Contact forces on a line: energy bounds for ABCD with masses 2 : 4 : 6 : 1

Particles on a continuous line, at zero total momentum, have H = Σpᵢ²/2mᵢ − Σgᵢⱼ δ(xᵢ − xⱼ), with ħ = 1, masses m_A = 2, m_B = 4, m_C = 6 and m_D = 1, and couplings g_AB = 3, g_AC = 4, g_AD = 4, g_BC = 3, g_BD = 4 and g_CD = −1. Bound the bottom E of the spectrum of ABCD, and test its stability.

Bounds given as decimals are rounded outwards (lower ones down, upper ones up), and decimal values of ε down. Percentages come from the printed numbers.

Pairs. If the kinetic energy is shared out as Σaᵢⱼpᵢⱼ², with pᵢⱼ conjugate to xᵢ − xⱼ, each attractive pair contributes at least −g²/4a. With μ the reduced mass, the naive a = 1/(6μ) drops the pairs' overall motion, and Hall and Post's a = (mᵢ + mⱼ)/(2μΣm) does not. Their optimized version also mixes spectators' momenta into each pᵢⱼ (particles are numbered alphabetically). Percentages are gaps to the best upper bound, relative to its size.
The attractive pairs AB, AC, AD, BC and BD get a = (1/8, 1/9, 1/4, 5/72, 5/24) and E ≥ −18 − 36 − 16 − 162/5 − 96/5 = −608/5 (122%), or a = (9/52, 8/39, 9/52, 25/156, 25/104) and E ≥ −13 − 39/2 − 208/9 − 351/25 − 416/25 ≥ −86.30 (57%). With p₁₂ = (p₁ − p₂)/2 − (1/10)(p₃ + p₄), p₁₃ = (p₁ − p₃)/2 − (13/70)p₂ − (1/14)p₄, p₁₄ = (p₁ − p₄)/2 + (31/126)p₂ + (109/378)p₃, p₂₃ = (p₂ − p₃)/2 − (5/54)p₁ + (1/18)p₄ and p₂₄ = (p₂ − p₄)/2 + (109/346)p₁ + (125/346)p₃, the shares can be a = (0.17988, 0.22636, 0.37052, 0.14964, 0.35732), rounded down, and E ≥ −67.21 (23%).

Orderings. Cut space into the orderings of the particles, and split each contact's g into shares y and y′ for the two orderings that meet there. In one ordering, give the particles numbers u that step up by y from left to right. Completing the squares |∂ᵢΨ + 2mᵢuᵢΨ|², with Σmu shifted to 0, absorbs those shares and leaves the energy ε = −2[Σmu² − (Σmu)²/Σm], so E ≥ min ε. One choice is y = g/2. Another is Barta's, 2mᵢuᵢ = −∂ᵢ ln ψ for ψ = exp(−Σκᵢⱼ|xᵢ − xⱼ|) with κ = μg, and then ε is ψ's local energy. Mirror images are counted together.
Here κ = 4 (AB), 6 (AC), 8/3 (AD), 36/5 (BC), 16/5 (BD) and −6/7 (CD).
ordering | ε for y = g/2 | 2mu from ψ | its ε
ABCD | −396/13 | −38/3, −32/5, 492/35, 526/105 | −74.25
ABDC | −444/13 | −38/3, −32/5, 706/105, 432/35 | −80.54
ACBD | −700/13 | −38/3, −12/35, 8, 526/105 | −60.67
ACDB | −444/13 | −38/3, −12/35, −146/105, 72/5 | −67.01
ADBC | −1285/13 | −38/3, 34/105, 0, 432/35 | −52.86
ADCB | −333/13 | −38/3, 34/105, −72/35, 72/5 | −66.44
BACD | −804/13 | −72/5, −14/3, 492/35, 526/105 | −60.38
BADC | −639/13 | −72/5, −14/3, 706/105, 432/35 | −66.67
BCAD | −850/13 | −72/5, 72/35, 22/3, 526/105 | −52.27
BDAC | −2320/13 | −72/5, 146/105, 2/3, 432/35 | −2977/75
CABD | −1164/13 | −432/35, −2/3, 8, 526/105 | −33.36
CBAD | −774/13 | −432/35, 0, 22/3, 526/105 | −38.69
Halving is limited by BDAC, where u = (0, 2, 4, 6) and E ≥ −2[252 − 46²/13] = −2320/13 (225%). Barta's choice is limited by ABDC, and gives E ≥ −80.54 (47%).

Best shares. Maximizing min ε, with y + y′ ≥ g at each contact, is a convex problem, whose solution is rounded here. The last column compares its multipliers with the orderings' probabilities in the best one-term trial state, each rounded so that they add up to 1.
ordering | y | ε | probability
ABCD | 2.08, 1.71, 1.05 | −55.56 | 0.122 / 0.107
ABDC | 1.99, 3.51, −2.05 | −55.49 | 0.051 / 0.042
ACBD | 2.58, 1.29, 1.6 | −55.36 | 0.145 / 0.137
ACDB | 2.74, −0.65, 2.4 | −55.26 | 0.057 / 0.054
ADBC | 2.6, 0.49, 1.18 | −55.36 | 0.059 / 0.058
ADCB | 3.06, −0.35, 1.82 | −55.37 | 0.062 / 0.058
BACD | 0.92, 2.03, 1.14 | −55.37 | 0.092 / 0.091
BADC | 1.01, 3.8, −2.14 | −55.58 | 0.039 / 0.036
BCAD | 1.69, 1.97, 0.94 | −55.31 | 0.122 / 0.127
BDAC | 1.93, 0.2, 1.26 | −55.22 | 0.040 / 0.046
CABD | 1.42, 1.15, 2.07 | −55.44 | 0.099 / 0.117
CBAD | 1.31, 1.85, 1.4 | −55.29 | 0.112 / 0.127
So E ≥ −55.58, and with six decimals in y, E ≥ −55.39 (0.98%, 0.1 s).

Upper bounds. The state exp(−Σ c × gap between neighbours) is continuous if each rate c depends only on the two groups that the gap separates, and an ordering then has weight Π1/c, as does its mirror image.
Barta's ψ has c = 38/3 (A|BCD), 72/5 (B|ACD), 432/35 (C|ABD), 526/105 (D|ABC), 286/15 (AB|CD), 1366/105 (AC|BD) and 432/35 (AD|BC), and the weighted mean of its unrounded ε gives E ≤ −53.84. Rates (12, 14, 14, 5.5, 18, 14, 13) give −54.43, and a sum of six such terms gives −54.85 (6.9 s).

Result. The same method bounds the fragments, whose energies are the break-up thresholds. For the whole cluster, −55.39 ≤ E ≤ −54.85. The thresholds obey E(ABC) ≥ −38.16, E(ABD) ≥ −24.02, E(BD) + E(AC) ≥ −18.40 and E(ACD) ≥ −16.72, and the rest are no lower than the last, so ABCD is stable by at least 16.